Critical couplings of two, three and many bosons with the attraction (1/r)e^(−r) + (1/r)e^(−2r)

In the 3D continuum (ħ = 1), N bosons have H = Σ pᵢ²/2 − gΣ v(rᵢⱼ), with v = (1/r)e^(−r) + (1/r)e^(−2r). Let g(N) be the infimum of the g at which H takes negative values. Bound g(3), and compare with g(2).

Final and intermediate bounds are rounded outwards (lower ones down, upper ones up), with the terms of ⟨v⟩ rounded down and the closing ranges of g inwards. Gaps come from the printed bounds.

1. Reduction to a pair. Since Σ pᵢ² ≥ Σ (pᵢ − pⱼ)²/N, H is at least 2/N of a sum of two-body Hamiltonians with coupling Ng/2. So g(N) ≥ 2g(2)/N. As v ≥ 0, by Birman and Schwinger 1/g(2) is the largest eigenvalue of the s-wave kernel K = √v(r)·min(r, r′)·√v(r′) on r > 0. No eigenvalue is negative, so the largest lies between tr K²/tr K and √(tr K²) ≤ tr K.

2. The trace. tr K = ∫rv dr = 1 + 1/2 = 3/2, so g(2) ≥ 0.6666 and g(3) ≥ 2·0.6666/3 ≥ 0.444.

3. The trace of the square. tr K² = 2∫vI dr, where I = ∫₀ʳ s²v ds = 5/4 − (1 + r)e^(−r) − (1/4 + r/2)e^(−2r). The 1/r terms give ∫Σ c·e^(−ar)dr/r = −Σ c ln a, as Σc = 0. Collecting equal exponents, tr K² = 2(−1/2 − 1/2 − 1/8 − (1/4)·ln(2) + (5/4)·ln(3) + (1/4)·ln(4)) ≈ 0.84310. So 1.089 ≤ 1/√(tr K²) ≤ g(2) ≤ tr K/tr K² ≤ 1.780, and g(3) ≥ 2·1.089/3 = 0.726.

4. Three bosons. In exp(−(1/2)(r₁₂ + r₁₃ + r₂₃)), integrating out the third particle gives r₁₂ the density (8r²/7 + 8r³/7 + 8r⁴/21)e^(−2r), so ⟨v⟩ ≥ 0.12698 + 0.08465 + 0.02821 + 0.07142 + 0.03571 + 0.00892 = 0.35589. By parts, the kinetic energy for each pair is (1/2)⟨1/r⟩ = 5/14, and ⟨H⟩ < 0 once g⟨v⟩ exceeds it. So g(3) ≤ (5/14)/0.35589 ≤ 1.004.

5. Many bosons. With all in e^(−5r/4), r₁₂ has the density (125r²/128 + 625r³/256 + 3125r⁴/1536)e^(−5r/2), so ⟨v⟩ ≥ 0.07971 + 0.11388 + 0.08134 + 0.04822 + 0.05358 + 0.02976 = 0.40649. The relative kinetic energy is (25/32)(N − 1), against gN(N − 1)⟨v⟩/2. So N·g(N) ≤ (25/16)/0.40649 ≤ 3.844, while step 1 gives N·g(N) ≥ 2.178.

Result: 0.726 ≤ g(3) ≤ 1.004. Relative to the lower bound on g(2), 1.089, the gaps are 51.4% (trace) and 25.5% (trace of the square). For 1.004 < g < 1.089, three bind and two don't. For 0.641 < g < 0.726, six have negative energy and three don't. Numerically g(2) ≈ 1.141 (uncertified).

Second case. N bosons have H = Σ pᵢ²/2 − gΣ v(rᵢⱼ), with v = (1/r)e^(−r) + (4/r)e^(−2r).

1. Reduction to a pair. As in the last case.

2. The trace. tr K = ∫rv dr = 1 + 2 = 3, so g(2) ≥ 0.3333 and g(3) ≥ 2·0.3333/3 = 0.2222.

3. The trace of the square. tr K² = 2∫vI dr, where I = ∫₀ʳ s²v ds = 2 − (1 + r)e^(−r) − (1 + 2r)e^(−2r). Collecting equal exponents, tr K² = 2(−1/2 − 2 − 2 − 7·ln(2) + 5·ln(3) + 4·ln(4)) ≈ 3.3724. So 0.5445 ≤ 1/√(tr K²) ≤ g(2) ≤ tr K/tr K² ≤ 0.8896, and g(3) ≥ 2·0.5445/3 = 0.363.

4. Three bosons. In exp(−(5/8)(r₁₂ + r₁₃ + r₂₃)), integrating out the third particle gives r₁₂ the density (125r²/56 + 625r³/224 + 3125r⁴/2688)e^(−5r/2), so ⟨v⟩ ≥ 0.1822 + 0.1301 + 0.0464 + 0.4409 + 0.2449 + 0.0680 = 1.1125. By parts, the kinetic energy for each pair is (5/8)⟨1/r⟩ = 125/224, and ⟨H⟩ < 0 once g⟨v⟩ exceeds it. So g(3) ≤ (125/224)/1.1125 = 625/1246 ≤ 0.5017.

5. Many bosons. With all in e^(−3r/2), r₁₂ has the density (27r²/16 + 81r³/16 + 81r⁴/16)e^(−3r), so ⟨v⟩ ≥ 0.1054 + 0.1582 + 0.1186 + 0.27 + 0.324 + 0.1944 = 1.1706. The relative kinetic energy is (9/8)(N − 1), against gN(N − 1)⟨v⟩/2. So N·g(N) ≤ (9/4)/1.1706 ≤ 1.923, while step 1 gives N·g(N) ≥ 1.089.

Result: 0.363 ≤ g(3) ≤ 0.5017. Relative to the lower bound on g(2), 0.5445, the gaps are 51.3% (trace) and 25.5% (trace of the square). For 0.5017 < g < 0.5445, three bind and two don't. For 0.3205 < g < 0.363, six have negative energy and three don't. Numerically g(2) ≈ 0.5701 (uncertified).

Third case. N bosons have H = Σ pᵢ²/2 − gΣ v(rᵢⱼ), with v = (1/r)e^(−r) + (12/r)e^(−2r).

1. Reduction to a pair. As in the last case.

2. The trace. tr K = ∫rv dr = 1 + 6 = 7, so g(2) ≥ 0.1428 and g(3) ≥ 2·0.1428/3 = 0.0952.

3. The trace of the square. tr K² = 2∫vI dr, where I = ∫₀ʳ s²v ds = 4 − (1 + r)e^(−r) − (3 + 6r)e^(−2r). Collecting equal exponents, tr K² = 2(−1/2 − 6 − 18 − 47·ln(2) + 15·ln(3) + 36·ln(4)) ≈ 18.616. So 0.2317 ≤ 1/√(tr K²) ≤ g(2) ≤ tr K/tr K² ≤ 0.3761, and g(3) ≥ 2·0.2317/3 ≥ 0.1544.

4. Three bosons. In exp(−(3/4)(r₁₂ + r₁₃ + r₂₃)), integrating out the third particle gives r₁₂ the density (27r²/7 + 81r³/14 + 81r⁴/28)e^(−3r), so ⟨v⟩ ≥ 0.2410 + 0.1808 + 0.0678 + 1.8514 + 1.1108 + 0.3332 = 3.785. By parts, the kinetic energy for each pair is (3/4)⟨1/r⟩ = 45/56, and ⟨H⟩ < 0 once g⟨v⟩ exceeds it. So g(3) ≤ (45/56)/3.785 = 1125/5299 ≤ 0.2124.

5. Many bosons. With all in e^(−2r), r₁₂ has the density (4r² + 16r³ + 64r⁴/3)e^(−4r), so ⟨v⟩ ≥ 0.16 + 0.256 + 0.2048 + 1.3333 + 1.7777 + 1.1851 = 4.9169. The relative kinetic energy is 2(N − 1), against gN(N − 1)⟨v⟩/2. So N·g(N) ≤ 4/4.9169 ≤ 0.8136, while step 1 gives N·g(N) ≥ 0.4634.

Result: 0.1544 ≤ g(3) ≤ 0.2124. Relative to the lower bound on g(2), 0.2317, the gaps are 50.6% (trace) and 25.0% (trace of the square). For 0.2124 < g < 0.2317, three bind and two don't. For 0.1356 < g < 0.1544, six have negative energy and three don't. Numerically g(2) ≈ 0.2423 (uncertified).

Fourth case. N bosons have H = Σ pᵢ²/2 − gΣ v(rᵢⱼ), with v = (1/r)e^(−r) − (1/r)e^(−2r).

1. Reduction to a pair. As in the last case.

2. The trace. tr K = ∫rv dr = 1 − 1/2 = 1/2, so g(2) ≥ 2 and g(3) ≥ 2·2/3 = 4/3 ≥ 1.333.

3. The trace of the square. tr K² = 2∫vI dr, where I = ∫₀ʳ s²v ds = 3/4 − (1 + r)e^(−r) + (1/4 + r/2)e^(−2r). Collecting equal exponents, tr K² = 2(−1/2 + 1/2 − 1/8 + (7/4)·ln(2) − (5/4)·ln(3) + (1/4)·ln(4)) ≈ 0.12263. So 2.855 ≤ 1/√(tr K²) ≤ g(2) ≤ tr K/tr K² ≤ 4.078, and g(3) ≥ 2·2.855/3 = 571/300 ≥ 1.903.

4. Three bosons. In exp(−(1/4)(r₁₂ + r₁₃ + r₂₃)), integrating out the third particle gives r₁₂ the density (r²/7 + r³/14 + r⁴/84)e^(−r), so ⟨v⟩ ≥ 0.035714 + 0.017857 + 0.004464 − 0.015874 − 0.005292 − 0.000882 = 0.035987. By parts, the kinetic energy for each pair is (1/4)⟨1/r⟩ = 5/56, and ⟨H⟩ < 0 once g⟨v⟩ exceeds it. So g(3) ≤ (5/56)/0.035987 ≤ 2.482.

5. Many bosons. With all in e^(−2r/3), r₁₂ has the density (4r²/27 + 16r³/81 + 64r⁴/729)e^(−4r/3), so ⟨v⟩ ≥ 0.027210 + 0.031098 + 0.017770 − 0.013334 − 0.010667 − 0.004267 = 0.04781. The relative kinetic energy is (2/9)(N − 1), against gN(N − 1)⟨v⟩/2. So N·g(N) ≤ (4/9)/0.04781 ≤ 9.297, while step 1 gives N·g(N) ≥ 5.71.

Result: 1.903 ≤ g(3) ≤ 2.482. Relative to the lower bound on g(2), 2.855, the gaps are 40.2% (trace) and 20.3% (trace of the square). For 2.482 < g < 2.855, three bind and two don't. For 1.860 < g < 1.903, five have negative energy and three don't. Numerically g(2) ≈ 2.923 (uncertified).